The spinless Salpeter equation for a particle of mass 1 in a power plus a logarithm

In the continuum in three dimensions (ħ = c = 1), H = √(p² + 1) + V(r), with V = r² + 4 ln r. Bound the lowest level E for ℓ = 0, 1 and 3. Gaps are relative to the kinetic energy, without the rest mass.

Bounds are rounded outwards (lower ones down, upper ones up). Gaps and other percentages come from the printed numbers.

Two local substitutes for the root give lower bounds. One is Herbst's inequality, which in the sector ℓ is |p| ≥ C/r with C = 2Γ(ℓ/2 + 1)²/Γ(ℓ/2 + ½)². It's applied after √(p² + 1) ≥ s|p| + √(1 − s²) for any s in [0, 1]. The other uses that the square root is operator monotone: for any φ(r), 1 + p² ≥ M = 1 + φ′ + (2ℓ + 2)φ/r − φ², so H ≥ V + √M if M ≥ 0. From above, the root lies below each tangent (1 + p² + μ²)/(2μ), which gives a Schrödinger operator, and Ritz's method can take it exactly in momentum space. All bounds are proved in interval arithmetic. Brackets show the gap to the best bound on the other side.

For ℓ = 0, where the kinetic energy is about 3.52 (uncertified):
- With C = 2/π and s = 0.98, V + 0.98C/r ≥ −3.409, with its minimum at r ≈ 0.15, and the mass adds about 0.198997, so E ≥ −3.22 (63%).
- φ = 4.3e^(−r) gives M = 1 + 8.6e^(−r)/r − 4.3e^(−r) − 18.49e^(−2r) and E ≥ −1.90 (26%), tightest at r ≈ 0.20.
- φ = 4.38e^(−r) − 2.6e^(−10r) gives M = 1 + 8.76e^(−r)/r − 4.38e^(−r) − 19.1844e^(−2r) − 5.2e^(−10r)/r + 26e^(−10r) + 22.776e^(−11r) − 6.76e^(−20r) and E ≥ −1.63 (18%), tightest at r ≈ 0.19.
- The best φ solves a Klein–Gordon problem: a validated node count shows 1 + p² ≥ max(−1.43 − V, 0)², so E ≥ −1.43 (12%).
- The nonrelativistic tangent μ = 1 adds 1 to the level of p²/2 + V, at most 0.544, so E ≤ 1.55 (85%).
- The tangent μ = 4.5 adds about 2.361 to the level of p²/9 + V, at most −2.861, so E ≤ −0.50 (26%).
- The radial function e^(−5.1r) has ⟨V⟩ ≈ −5.4831 and ⟨p²⟩ = 26.01, so Jensen's inequality would put its kinetic term below 5.198. Its momentum density, ∝ p²/(p² + 26.01)⁴, gives about 4.4833, so E ≤ −0.99 (13%).
- Polynomials of 4, 6 and 8 terms times e^(−5r) give E ≤ −1.0014, −1.0018 and −1.0019 (3.2 s).
So −1.43 ≤ E ≤ −1.0019, a gap of 12%. The last Ritz step gained under 0.1% of that.

For ℓ = 1, where the kinetic energy is about 3.80 (uncertified):
- With C = π/2 and s = 0.98, V + 0.98C/r ≥ 0.319, with its minimum at r ≈ 0.36, and the mass adds about 0.199, so E ≥ 0.51 (33%).
- φ = 5e^(−0.5r) gives M = 1 + 20e^(−0.5r)/r − 2.5e^(−0.5r) − 25e^(−r) and E ≥ 1.30 (12%), tightest at r ≈ 0.41.
- φ = 1.8e^(−0.5r) + 14r e^(−2r) gives M = 1 + 7.2e^(−0.5r)/r − 0.9e^(−0.5r) − 3.24e^(−r) + 70e^(−2r) − 28r e^(−2r) − 50.4r e^(−2.5r) − 196r²e^(−4r) and E ≥ 1.51 (6.7%), tightest at r ≈ 0.52.
- The best φ gives E ≥ 1.62 (3.8%).
- The nonrelativistic tangent μ = 1 adds 1 to the level of p²/2 + V, at most 3.662, so E ≤ 4.67 (80%).
- The tangent μ = 4.8 adds about 2.504 to the level of p²/9.6 + V, at most −0.418, so E ≤ 2.09 (12%).
- The radial function r e^(−5.2r) has ⟨V⟩ ≈ −3.065 and ⟨p²⟩ = 27.04, so Jensen's inequality would put its kinetic term below 5.296. Its momentum density, ∝ p⁴/(p² + 27.04)⁶, gives about 4.835, so E ≤ 1.77 (3.9%).
- Polynomials of 4, 6 and 8 terms times r e^(−5r) give E ≤ 1.7657, 1.7654 and 1.7654 (3.3 s).
So 1.62 ≤ E ≤ 1.7654, a gap of 3.8%. The last Ritz step gained under 0.1% of that.

For ℓ = 3, where the kinetic energy is about 4.52 (uncertified):
- With C = 9π/8 and s = 0.99, V + 0.99C/r ≥ 4.061, with its minimum at r ≈ 0.70, and the mass adds about 0.141, so E ≥ 4.20 (18%).
- φ = 13.6/(2 + r) gives M = 1 + 108.8/(r(2 + r)) − 198.56/(2 + r)² and E ≥ 4.65 (7.8%), tightest at r ≈ 0.73.
- φ = 3.3/(2 + r) + 10.9r e^(−r) gives M = 1 + 26.4/(r(2 + r)) − 14.19/(2 + r)² + 98.1e^(−r) − 10.9r e^(−r) − 71.94r e^(−r)/(2 + r) − 118.81r²e^(−2r) and E ≥ 4.89 (2.5%), tightest at r ≈ 0.86.
- The best φ gives E ≥ 4.959 (0.96%).
- The nonrelativistic tangent μ = 1 adds 1 to the level of p²/2 + V, at most 8.1230, so E ≤ 9.123 (92%).
- The tangent μ = 5.5 adds about 2.8409 to the level of p²/11 + V, at most 2.3612, so E ≤ 5.203 (5.4%).
- The radial function r³ e^(−5.8r) has ⟨V⟩ ≈ −0.5726 and ⟨p²⟩ = 33.64, so Jensen's inequality would put its kinetic term below 5.8856. Its momentum density, ∝ p⁸/(p² + 33.64)¹⁰, gives about 5.5877, so E ≤ 5.016 (1.3%).
- Polynomials of 4, 6 and 8 terms times r³ e^(−6r) give E ≤ 5.00231, 5.00226 and 5.00226 (3.4 s).
So 4.959 ≤ E ≤ 5.00226, a gap of 0.96%. The last Ritz step gained under 0.1% of that.

The step from ℓ = 0 to ℓ = 1 is therefore between 2.62 and 3.20.